The magnetization curve of a spin-(½, 3/2, 1, ½) Heisenberg strip with four sites, one triangle and one square per cell

Each cell n ∈ ℤ has spins aₙ, bₙ, cₙ and dₙ of lengths ½, 3/2, 1 and ½ (ħ = 1), and

H = H₀ − h Sᶻ_total, with H₀ = Σₙ [aₙ·bₙ + aₙ·dₙ + aₙ·aₙ₊₁ + bₙ·cₙ + cₙ·dₙ + dₙ·aₙ₊₁].

Bound M, the ground state's Sᶻ per cell, for h ≥ 0.

Bounds on energies, M and h are rounded outwards (lower ones down, upper ones up). Widths come from the printed bounds.

Let e(h) be the ground-state energy per cell. At h = 1.2, the translates of

K = a₁·b₁ + a₁·d₁ + a₁·a₂ + b₁·c₁ + c₁·d₁ + d₁·a₂ − 1.25 aᶻ₁ + 0.05 aᶻ₂ − 1.2 bᶻ₁ − 1.2 cᶻ₁ − 1.2 dᶻ₁

add up to H. The lowest sectors of K begin at −3.951 for total Sᶻ = −1 (19 states), −5.251 for 0 (22), −5.268 for 1 (19) and −4.650 for 2 (12). So e(1.2) ≥ −5.268.

Below, L ≤ e comes in the same way from clusters of up to nine spins, with optimized weights. These are separate certificates, which are not printed, and L(1.2) = −5.181 improves on the bound from K. A matrix-product state with ⟨H₀⟩ ≤ ε and magnetization m (both rounded safely) gives e ≤ U = ε − hm, rounded up. Reversing all spins shows that M ≥ 0 for h > 0. A ground state at h is a trial state at h′, so (h′ − h)M ≤ U(h) − L(h′), and the best h′ on each side gives the last column. A cluster certificate proves M = 3.5 for h > 4.778.

h | ε | m | U | L | proved M
0 | −4.5683 | 0.5 | −4.5683 | −4.5783 | within ±0.51
0.4 | −4.5683 | 0.5 | −4.7683 | −4.7749 | 0.475 to 0.516
0.8 | −4.5683 | 0.5 | −4.9683 | −4.9758 | 0.487 to 0.532
1.2 | −4.5683 | 0.5 | −5.1683 | −5.181 | 0.49 to 0.91
1.6 | −3.8056 | 1.0498 | −5.4852 | −5.532 | 0.76 to 1.45
2 | −3.0515 | 1.5 | −6.0515 | −6.065 | 1.29 to 1.60
2.4 | −2.7869 | 1.6105 | −6.6521 | −6.689 | 1.46 to 2.09
2.8 | −1.0438 | 2.2864 | −7.4457 | −7.487 | 1.89 to 2.53
3.2 | −0.44 | 2.5 | −8.44 | −8.457 | 2.38 to 2.79
3.6 | 1.1152 | 2.9491 | −9.5015 | −9.554 | 2.61 to 3.17
4 | 1.6532 | 3.0917 | −10.7136 | −10.773 | 2.89 to 3.24
4.4 | 2.1671 | 3.2138 | −11.9736 | −12.032 | 3.02 to 3.32
4.8 | 3.5 | 3.5 | −13.3 | −13.3 | 3.5

The trial energy −4.5683 − 0.5h exceeds L(0) by at most 0.01 and L(1.2) by at most 0.0127, so 0.5 − 0.01/h ≤ M ≤ 0.5 + 0.0127/(1.2 − h) in between. For 0.3 ≤ h ≤ 0.9, this keeps M within 0.466 to 0.543, where 1/2 is 1/7 of saturation. The trial state at h = 0 has, averaged over n, ⟨aᶻₙ⟩ = −0.164, ⟨bᶻₙ⟩ = 0.737, ⟨cᶻₙ⟩ = −0.354, ⟨dᶻₙ⟩ = 0.281, ⟨aₙ·bₙ⟩ = −1.122, ⟨aₙ·dₙ⟩ = −0.330, ⟨aₙ·aₙ₊₁⟩ = −0.011, ⟨bₙ·cₙ⟩ = −2.263, ⟨cₙ·dₙ⟩ = −0.720 and ⟨dₙ·aₙ₊₁⟩ = −0.123.

At h = 0.8, the rows 0 and 1.2 give (−4.5783 + 4.9683)/0.8 ≤ M ≤ (−4.9683 + 5.181)/0.4. That interval depends on the cluster (a run of sites in the order a₁, b₁, c₁, d₁, a₂, …) as follows. The row a₁…a₂ beats the −5.268 of K on the same cluster, because K has simple weights in place of the optimal ones.

best of up to three clusters of each length, by the sum of both L | L(0) | L(1.2) | M(0.8) | width, as a part of saturation | time
a₁…a₂ | −4.766 | −5.258 | 0.25 to 0.73 | 14% | 0.03 s
d₁…a₃ | −4.613 | −5.252 | 0.44 to 0.71 | 7.7% | 0.1 s
d₁…b₃ | −4.613 | −5.243 | 0.44 to 0.69 | 7.1% | 0.2 s
a₁…d₂ | −4.618 | −5.213 | 0.43 to 0.62 | 5.4% | 0.5 s
first table (up to 9 spins) | −4.5783 | −5.181 | 0.487 to 0.532 | 1.3% | 1 s

The rounded table can't prove an exactly flat plateau, but it limits how wide one can be. A state of magnetization M has ⟨H₀⟩ ≥ L + hM for every row of the first table. To be a ground state it must lie at or below every trial energy, which is possible only between the fields listed here for chosen values of M.

M | ⟨H₀⟩ ≥ | lowest h | highest h
1/2 | −4.5749 | 0 | (−3.8056 + 4.5749)/(1.0498 − 0.5) ≤ 1.40
3/2 | −3.065 | (−3.065 + 3.8056)/(1.5 − 1.0498) ≥ 1.64 | (−2.7869 + 3.065)/(1.6105 − 1.5) ≤ 2.52
5/2 | −0.457 | (−0.457 + 1.0438)/(2.5 − 2.2864) ≥ 2.74 | (1.1152 + 0.457)/(2.9491 − 2.5) ≤ 3.51